A random-field ferromagnet on the honeycomb lattice, repeating every 18 sites

The infinite honeycomb lattice consists of the integer points (x, y) with x − y not divisible by 3, with metric R² = x² + xy + y². Spins σ = ±1 have H = −Σ J σσ′ − Σ η σ, with bonds on the pairs at R² = 1. The couplings have periods (3,3) and (−3,6). A cell's sites are a (1,0), b (0,1), c (2,1), d (0,2), e (1,2), f (3,2), g (−1,3), h (1,3), i (2,3), j (−1,4), k (0,4), l (2,4), m (−2,5), n (0,5), o (1,5), p (−1,6), q (1,6), r (0,7). Two letters name a bond, which may cross into the next cell. Unless listed, J = 1 and η = 0.

Sample 1: η = −1 on f; η = 2 on k; η = −3 on h; η = 3 on a, q.
Sample 2: η = −1 on j, p, q; η = 1 on n, r; η = 2 on f, l, m; η = −3 on h.
Sample 3: η = −1 on a, b, j; η = 1 on o; η = −2 on p; η = 2 on f, q; η = −3 on k, n; η = 3 on c.
Sample 4: η = −1 on g, o, p; η = 1 on a, i, l; η = −2 on d, h; η = 2 on j; η = −3 on c, e, m, n, r; η = 3 on f, q.

Bound each sample's ground-state energy per cell, E₀, over all configurations of the infinite lattice.

Per cell, E = −S + 2W, where S is the sum of the strengths |J| and |η|, and W is that sum over the broken (positive) terms. A path of bonds between opposite fields, written [a…b], must break a bond or an end's field. If such paths are weighted so that those through each term add to at most its strength, their total weight is at most W. Those tried here repeat no letter and have at most 6 terms.

Sample 1 has S = 39. Its shortest candidate has 3 terms ([hk]), and the best weights give W ≥ 1. Breaking hk in every cell would pay for it, but gives [amf] no break. Allowing up to 4, 5, 6 terms (3, 5, 21 candidates) gives 2, 2, 4.
The certificate puts weight 1 on [hk], [frq], [hedgq], [hiloq]. So E₀ ≥ −39 + 2·4 = −31.
Setting σ = +1 on the whole cell breaks f, h (a single letter is a field), so W = 4 and E₀ = −31. The shortest paths proved 25% of W. A ground state can break terms with spare strength only at zero density, and here these are ab, am, ap, bd, bl, ce, cp, cr, fi, fm, gj, jk, jm, kn, no, np, a, k.

Sample 2 has S = 41. Its shortest candidates have 3 terms ([jm], [np], [qr]), and the best weights give W ≥ 3. Breaking jm, np, qr in every cell would pay for these, but gives [fih] no break. Allowing up to 4, 5 terms (13, 25 candidates) gives 5, 6.
The certificate puts weight 1 on [jm], [frq], [hkn], [hil], [map], [hecr]. So E₀ ≥ −41 + 2·6 = −29.
Setting σ = +1 on the whole cell breaks h, j, p, q, so W = 6 and E₀ = −29. The shortest paths proved 50% of W. Strength is spare on ab, bd, bl, cp, de, dg, fi, fm, gj, gq, jk, lo, no, np, oq, f, l.

Sample 3 has S = 46. Its shortest candidates have 3 terms ([cp], [no]), and the best weights give W ≥ 2. Breaking cp, no in every cell would pay for these, but gives [amf] no break. Allowing up to 4, 5 terms (11, 31 candidates) gives 5, 7.
The certificate puts weight 1 on [cp], [jgq], [noq], [ablo], [bdec], [fihk], [fmap]. So E₀ ≥ −46 + 2·7 = −32.
Setting σ = +1 only on c, f, q, r breaks ce, cp, fi, fm, gq, oq, o, so W = 7 and E₀ = −32. The shortest paths proved 29% of W. Strength is spare on cr, dg, eh, fr, il, jk, jm, kn, np, qr, c, k, n.

Sample 4 has S = 60. Its shortest candidates have 3 terms ([am], [ap], [fm], [fr], [gj], [gq], [hi], [jm], [lo], [oq], [qr]), and the best weights give W ≥ 8. Breaking fm, fr, hi, jm, qr, a, g, o in every cell would pay for these, but gives [dbl] no break. Allowing up to 4 terms (29 candidates) gives 11.
The certificate puts weight 1 on [ap], [fr], [fm], [gq], [jm], [qr], [dbl], [fih], [ilo], [jkn], [noq]. So E₀ ≥ −60 + 2·11 = −38.
Setting σ = −1 on the whole cell breaks a, f, i, j, l, q, so W = 11 and E₀ = −38. The shortest paths proved 73% of W. Strength is spare on ab, am, ce, cp, cr, de, dg, eh, gj, hk, np, c, d, e, h, m, n, r.

All this took 0.09 s.